The spin of four strongly repelling electrons on a seven-site cluster with 10 bonds

The seven sites have one orbital each, and the 10 bonds are 1–2–3–4, 5–6, 1–3, 1–4, 1–5, 1–6, 1–7 and 2–4. The Hamiltonian is H = −t Σ hᵢⱼ + U Σ nᵢ↑nᵢ↓, where hᵢⱼ = Σσ (c†ᵢσ cⱼσ + h.c.) hops along a bond. Here t = −1, so energies are in units of |t|.

This finite Hubbard model holds four electrons, and E(S) is its lowest energy with total spin S. Which spin does the ground state have at large U, and from which U on can that be proved?

Each U that suffices for the proof is rounded up, and any U up to which a trial state wins is rounded down. Ratios come from the printed numbers.

The one-electron levels are −1.95017, −1 (three times), 0.22296, 1.37014 and 3.35706. The fully polarized state fills the lowest four, for an energy of −4.9502 at any U. Let T be the hopping, P project on states with no doubly occupied site, and Q = 1 − P. At U = ∞ only PTP is left.

S | multiplets in P | in Q | lowest of T | lowest of PTP
0 | 70 | 126 | −5.9003 | −4.4812
1 | 105 | 105 | −5.9003 | −4.7659
2 | 35 | 0 | −4.9502 | −4.9502

The quintet wins at U = ∞, and since that state feels no repulsion, its energy E* ≈ −4.9502 is an upper bound at every U. For another spin, let γ be the height of PTP above E*, and κ the depth of T below E*, so that Q(H − E*)Q ≥ U − κ. With B = QTP, the Schur complement shows that this spin lies above E* once U > κ + ‖B(PTP − E*)⁻¹B†‖, and more crudely once U > κ + ‖B‖²/γ. For S = 1 the crude value is about 0.9501 + 16.28/0.1843. Keeping all of QHQ gives the exact U at which the spin passes E*. Each value is rounded up and verified (0.05 s in all), and covers every larger U.

S | κ | γ | ‖B‖² | U that suffices: crude | with the resolvent | with all of QHQ
0 | 0.9501 | 0.4690 | 21.18 | 46.2 | 6.71 | 2.82
1 | 0.9501 | 0.1843 | 16.28 | 89.3 | 6.87 | 2.9

So the ground state is a quintet for every U ≥ 2.9. The crude test asks for 31 times that, and the resolvent for 2.4 times. A trial state with S = 1 beats E* at U = 2.89 and below. Uncertified values of E(S) − E*, for the spins that depend on U, are:

U | S = 0 | S = 1
0.5 | −0.718 | −0.730
1 | −0.518 | −0.535
2 | −0.197 | −0.216
5 | 0.266 | 0.110
10 | 0.341 | 0.138

Other electron numbers N < 7 go the same way. Near ties at U = ∞ are left undecided.

N | E* | other S | κ | γ | ‖B‖² | U with the resolvent | with all of QHQ
2 | −2.9502 (S = 1) | 0 | 0.9501 | 0.1366 | 15.38 | 7.63 | 3.72
3 | −3.9502 (S = 3/2) | 1/2 | 0.9501 | 0.0944 | 16.29 | 7.81 | 3.69
5 | −4.7354 (S = 3/2) | 1/2 | 2.1649 | 0.1967 | 21.44 | 29 | 24.9
5 | the same | 5/2 | −0.0082 | 0.0082 | 0.00 | 0 | 0
6 | −3.357 (S = 0, 1, 2 or 3, within 0.01) | – | – | – | – | – | –